OH⁸⁺ at a bond length of 1, 4pπ state: a lower bound for an excited state, by cutting at its nodes

An electron moves around two fixed nuclei on the z axis: A, of charge 8, at z = −0.5, and B, of charge 1, at z = 0.5. Its distances are a from A and b from B. In atomic units, without the constant Coulomb energy between A and B,
  H = −∇²/2 + V, with V = −8/a − 1/b.
Use the prolate spheroidal coordinates λ = a + b and μ = a − b, and let p = λ² − μ², so that λ ≥ 1, −1 ≤ μ ≤ 1 and V = 14μ/p − 18λ/p. The eigenfunctions with angular momentum 1 about the axis can be taken to be (x + iy) times a function of λ times a function of μ. E is the energy of the one with two nodes in λ and no nodes in μ, named here by its united-atom limit. Numerically, E ≈ −2.36757 (computed). The task is to prove E ≥ −2.37 without a basis set.

With the factor x + iy taken out, 0.5p(H + 2.37) acts as the sum of
  L = −(λ² − 1)∂²/∂λ² − 4λ∂/∂λ + 1.185λ² − 9λ and
  M = −(1 − μ²)∂²/∂μ² + 4μ∂/∂μ + 7μ − 1.185μ².
Let F be L's eigenvalue with two nodes, and G be M's with no nodes. If −2.37 is replaced by a higher energy, F + G falls, because p > 0, and it vanishes at E. So the claim is that F + G ≥ 0. Numerically F ≈ 2.3883 and G ≈ −2.3721, so the two lower bounds can afford to lose 0.0162 between them.

To bound an eigenvalue with n nodes, cut the range at any n points. Vanishing there is n conditions, so by the min–max principle the eigenvalue is at least the lowest of the pieces' own lowest eigenvalues, for functions that vanish at the cuts. Nothing is lost if the cuts are at the true nodes. By Barta's inequality, a piece's lowest eigenvalue is at least the infimum of w = Lφ/φ, or Mφ/φ, for any smooth φ that is positive inside it. Take φ to be exp(−S) times a factor that vanishes at the cuts, with separate coefficients in S on each piece. Each round works on one variable, and first tries moving its cuts, if any are free to move. If there are none, or that wins back too little of the loss, it adds a term instead. The terms to try are drawn at random from a short list, with some constants sized from the computed mean of λ on its outermost piece. They are judged by the total over the pieces, since moving the cuts can share out a gain. Optimized values are only computed. The losses come from the printed numbers, as does the final percentage, which is rounded up.

A hydrogen-like 4p orbital with this energy has its radial nodes at r ≈ 0.635 and 1.66. At that distance from the axis in the midplane, λ = √(1 + 4r²), so first cut at λ = 1.6 and 3.5. With only λ in S, some piece has no bound (computed), so include ln(λ) too.
On 1 ≤ λ ≤ 1.6, with φ = (1.6 − λ) exp(−αλ − β ln(λ)),
  w = −β(λ² − 1)/λ² + 4β + (4α − 9)λ + 1.185λ² − 2β(λ² − 1)/(λ(1.6 − λ)) − 2α(λ² − 1)/(1.6 − λ) + 4λ/(1.6 − λ) − (β/λ + α)²(λ² − 1).
The best choice is α ≈ 2.13 and β ≈ −0.264, for which inf w ≈ 6.3.
On 1.6 ≤ λ ≤ 3.5, with φ = (3.5 − λ)(λ − 1.6) exp(−αλ − β ln(λ)),
  w = −β(λ² − 1)/λ² + 4β + (4α − 9)λ + 1.185λ² + 2β(5.1 − 2λ)(λ² − 1)/(λ(3.5 − λ)(λ − 1.6)) − (2 + 20.4λ − 10λ²)/((3.5 − λ)(λ − 1.6)) + 2α(5.1 − 2λ)(λ² − 1)/((3.5 − λ)(λ − 1.6)) − (β/λ + α)²(λ² − 1).
The best choice is α ≈ 0.6354 and β ≈ 1.424, for which inf w ≈ 0.08.
On λ ≥ 3.5, with φ = (λ − 3.5) exp(−αλ − β ln(λ)),
  w = −β(λ² − 1)/λ² + 4β + (4α − 9)λ + 1.185λ² + 2β(λ² − 1)/(λ(λ − 3.5)) + 2α(λ² − 1)/(λ − 3.5) − 4λ/(λ − 3.5) − (β/λ + α)²(λ² − 1).
The best choice is α ≈ 1.088 and β ≈ −1.336, for which inf w ≈ −0.9.

μ needs no cut.
On −1 ≤ μ ≤ 1, with φ = exp(−αμ),
  w = −α²(1 − μ²) + (7 − 4α)μ − 1.185μ².
The best choice is α ≈ 1.48, for which inf w ≈ −2.480.

Round 1. The bounds lose 3.3 on F and 0.11 on G, so work on F. The lowest piece is λ ≥ 3.5. A piece's level rises as it shrinks, so adjust the cuts numerically, towards equal bounds. Rounded, the new cuts are at λ = 1.86 and 3.89, and inf w on the pieces is 2.138, 2.207 and 2.135.

Round 2. The bounds lose 0.25 on F and 0.11 on G, so work on F. An attempt to move the cuts gains little. The piece whose bound is furthest below its own computed level is λ ≥ 3.89, where the best S is about 1.0885λ − 1.58 ln(λ), for which w is 32.00, 2.88, 2.42, 6.10 and 14.27 at λ = 4, 4.9, 6.6, 11 and 19.5. Try another term in S:
  term | inf w on each piece
  λ² | 2.183, 2.211, 2.135
  ln(10 + λ) | 2.182, 2.211, 2.776
  1/(10 + λ) | 2.182, 2.211, 2.795
  1/λ | 2.177, 2.210, 2.820
On the unbounded piece, λ² or λ³ would send w to −∞, so neither is ever used there, and the last entry in such a row is just the old bound.
Keep 1/λ, which has the highest total, so that S = αλ + β ln(λ) + γ/λ.

Round 3. The bounds lose 0.21 on F and 0.11 on G, so work on F. The lowest piece is 1 ≤ λ ≤ 1.86. A piece's level rises as it shrinks, so adjust the cuts numerically, towards equal bounds. Rounded, the new cuts are at λ = 1.8435 and 3.8423, and inf w on the pieces is 2.3750, 2.3737 and 2.3751.

Round 4. The bounds lose 0.015 on F and 0.11 on G, so work on G. The best S is about 1.48μ, for which w is −2.35, −2.48, −2.19, −1.60 and −0.68 at μ = −0.9, −0.5, 0, 0.4 and 0.8. Try another term in S:
  term | inf w
  μ² | −2.3957
  ln(2 − μ) | −2.3816
  μ⁴ | −2.4486
  μ⁶ | −2.4669
  μ³ | −2.4306
Keep ln(2 − μ), so that S = αμ + β ln(2 − μ).

Round 5. The bounds lose 0.015 on F and 0.0095 on G, so work on F. An attempt to move the cuts gains little. The piece whose bound is furthest below its own computed level is λ ≥ 3.8423, where the best S is about 1.03532λ − 0.31 ln(λ) + 5.6/λ, for which w is 4.229, 2.375, 2.381, 3.208 and 15.213 at λ = 4, 4.9, 6.6, 10.9 and 19.5. Try another term in S:
  term | inf w on each piece
  1/(1 + λ) | 2.3831, 2.3737, 2.3920
  λ² | 2.3825, 2.3737, 2.3751
  λ³ | 2.3830, 2.3737, 2.3751
  1/(5 + λ) | 2.3819, 2.3737, 2.3782
  ln(1 + λ) | 2.3815, 2.3737, 2.3938
Keep ln(1 + λ), which has the highest total, so that S = αλ + β ln(λ) + γ/λ + δ ln(1 + λ).

Round 6. The bounds lose 0.015 on F and 0.0095 on G, so work on F. The lowest piece is 1.8435 ≤ λ ≤ 3.8423. A piece's level rises as it shrinks, so adjust the cuts numerically, towards equal bounds. Rounded, the new cuts are at λ = 1.84336 and 3.84116, and inf w on the pieces is 2.3832, 2.3833 and 2.3832.

Round 7. The bounds lose 0.0051 on F and 0.0095 on G, so work on G. The best S is about 1.1601μ − 0.889 ln(2 − μ), for which w is −2.3685, −2.3812, −2.3525, −2.3158 and −2.3200 at μ = −0.9, −0.5, 0, 0.4 and 0.8. Try another term in S:
  term | inf w
  μ² | −2.3738
  ln(1 + μ²) | −2.3785
  1/(2 + μ) | −2.3776
  μ⁴ | −2.3790
Keep μ², so that S = αμ + β ln(2 − μ) + γμ².

The bounds are now about 2.3832 and −2.3738, whose sum is safely positive. So it is enough to prove F ≥ 2.38 and G ≥ −2.38. On each piece, try subsets of the terms, and keep the fewest that leave room for rounding. Round their coefficients one at a time, optimizing the rest again. With these rounded coefficients, each piece's inequality is one for a polynomial on an interval, and is proved by Bernstein subdivision:
  1 ≤ λ ≤ 1.84336: φ = (1.84336 − λ) exp(−S) with S = 2.836λ + 4.73 ln(λ) + 1.2/λ − 10 ln(1 + λ) gives w ≥ 2.38
  1.84336 ≤ λ ≤ 3.84116: φ = (3.84116 − λ)(λ − 1.84336) exp(−S) with S = 1.09λ − 0.15 ln(1 + λ) gives w ≥ 2.38
  λ ≥ 3.84116: φ = (λ − 3.84116) exp(−S) with S = 1.0867λ + 16.71 ln(λ) + 17/λ − 18 ln(1 + λ) gives w ≥ 2.38
  −1 ≤ μ ≤ 1: φ = exp(−S) with S = 1.196μ − 0.83 ln(2 − μ) + 0.01μ² gives w ≥ −2.38
Hence F + G ≥ 0, and E ≥ −2.37, which is within 0.11% of the computed E.